The mixture A₃B₂C₂ in a one-dimensional trap, with contact forces

Three bosons A of mass 2, two bosons B of mass 1 and two bosons C of mass 6 move in ℝ, each with p²/2m + ½mx² (ħ = ω = 1). A pair at distance r has V = 0.25δ(r) for AA, V = −δ(r) for AB, V = −δ(r) for AC, V = 0 for BB, V = 0.5δ(r) for BC and V = 0.5δ(r) for CC. E is the ground-state energy.

Bounds, including those on the pairs' levels, are rounded outwards (lower ones down, upper ones up); a tiny safety margin can shift even round values. The gap and percentages come from the printed numbers.

The total mass is 6 + 2 + 12 = 20. Post's identity makes H − 1/2 a sum of pair terms ½wp² + ½kr² + V, with k = mm′/20 and w = (m + m′)²/(20mm′). For gδ(r) the lowest level is η√(wk), where 2Γ(¾ − η/2)/Γ(¼ − η/2) = −γ and γ = g/(w³k)^¼.
pair | number | k | w | √(wk) | γ | η | level ≥
AA | 3 | 1/5 | 1/5 | 0.2000 | 1.250 | 0.9531 | 0.1906
AB | 6 | 1/10 | 9/40 | 0.1500 | −5.44331 | −14.8064 | −2.2210
AC | 6 | 3/5 | 4/15 | 0.4000 | −3.06186 | −4.6613 | −1.8646
BB | 1 | 1/20 | 1/5 | 0.1000 | 0 | 0.5000 | 0.0499
BC | 4 | 3/10 | 49/120 | 0.3500 | 1.3226 | 0.9687 | 0.3390
CC | 1 | 9/5 | 1/5 | 0.6000 | 1.4434 | 0.9931 | 0.5958
So E ≥ 0.5 + 3 × 0.1906 − 6 × 2.2210 − 6 × 1.8646 + 0.0499 + 4 × 0.3390 + 0.5958 = −21.4401.

The internal kinetic energy of A₃, B₂ and C₂ can be reshared, since any normalized mix of pᵢ − P/N, pⱼ − P′/N′ and two species' relative momentum is conjugate to r, with P and P′ their total momenta. A share s from N bosons of total mass M gives like pairs w = 4s/M, and n unlike pairs √w = Σ√(s(N − 1)²/Mn) + √((M + M′)²/20MM′n). A gives 0.014 (was 3/10) to AA, 0.288 (was 1/10) to AB and 0.698 (was 3/5) to AC; B gives 0.986 (was 3/10) to AB, 0.001 (was 1/10) to BB and 0.013 (was 3/5) to BC; C gives 0.934 (was 3/10) to AC, 0.005 (was 1/10) to BC and 0.061 (was 3/5) to CC (0.23 s to optimize).
pair | w, rounded down | √(wk) | γ | η | level ≥
AA | 0.014 × 2/3 ≥ 0.0093333 | 0.04320 | 12.45 | 1.4124 | 0.0610
AB | [√(0.288 × 1/9) + √(0.986 × 1/12) + √(2/45)]² ≥ 0.45745 | 0.21388 | −3.196997 | −5.08632 | −1.0879
AC | [√(0.698 × 1/9) + √(0.934 × 1/72) + √(3/80)]² ≥ 0.34343 | 0.45394 | −2.532699 | −3.16971 | −1.4389
BB | 0.001 × 2 ≥ 0.0020000 | 0.01000 | 0 | 0.5000 | 0.0049
BC | [√(0.013 × 1/8) + √(0.005 × 1/48) + √(49/480)]² ≥ 0.13691 | 0.20266 | 3.0017 | 1.18897 | 0.2409
CC | 0.061 × 1/3 ≥ 0.020333 | 0.1913 | 8.017 | 1.3671 | 0.2615
Now E ≥ 0.5 + 3 × 0.0610 − 6 × 1.0879 − 6 × 1.4389 + 0.0049 + 4 × 0.2409 + 0.2615 = −13.2478.

From above take exp(−½Σar²), with a = 0.25 for AA, 0.66 for AB, 3.2 for AC, 0.13 for BB, 0.33 for BC and 1.8 for CC. A pair has ⟨r²⟩ = (1/2)R and ⟨δ⟩ = 1/√(πR), where R is its resistance in a network of conductances a. Modes within A have stiffness 3 × 0.25 + 2 × 0.66 + 2 × 3.2 = 8.47, within B have stiffness 3 × 0.66 + 2 × 0.13 + 2 × 0.33 = 2.9 and within C have stiffness 3 × 3.2 + 2 × 0.33 + 2 × 1.8 = 13.86. Energies are rounded up.
pair | R | (1/4)a(1/m + 1/m′) | (1/4)kR | ⟨V⟩ | all such pairs
AA | 2/8.47 ≈ 0.2361 | 0.0625 | 0.0119 | 0.2903 | 1.0941
AB | (2/3)/8.47 + (1/2)/2.9 + 1/5.195 ≈ 0.4436 | 0.2475 | 0.0111 | −0.8470 | −3.5304
AC | (2/3)/8.47 + (1/2)/13.86 + 1/20.19 ≈ 0.1643 | 0.5334 | 0.0247 | −1.3918 | −5.0022
BB | 2/2.9 ≈ 0.6897 | 0.0650 | 0.0087 | 0 | 0.0737
BC | (1/2)/2.9 + (1/2)/13.86 + 1/4.603 ≈ 0.4257 | 0.0963 | 0.0320 | 0.4324 | 2.2428
CC | 2/13.86 ≈ 0.1443 | 0.1500 | 0.0650 | 0.7427 | 0.9577
With the centre of mass, E ≤ −3.6643.

So −13.2478 ≤ E ≤ −3.6643. The gap 9.5835 is 57% of the trial state's Σ|⟨V⟩| = 16.8, and resharing closed 46% of Post's. Gaussians of the unrounded widths overshoot the reshared levels by totals of 0.7533 for AA, 3.0588 for AB, 3.5659 for AC, 0.0045 for BB, 1.2156 for BC and 0.5814 for CC, leaving 0.4040 for the trial state's extra kinetic energy and rounding. Attraction wins, as E is below the free 3.5. Without the trap this state has internal energy −4.616 or less, so some of the atoms bind by themselves.

Changing only AB gives:
V for AB | A's share to AB | Post | reshared | upper
δ(r) | 0.007 | −6.935 | −3.870 | 2.112
−0.5δ(r) | 0.083 | −11.419 | −7.681 | −1.556
−2δ(r) | 0.608 | −61.446 | −30.263 | −10.631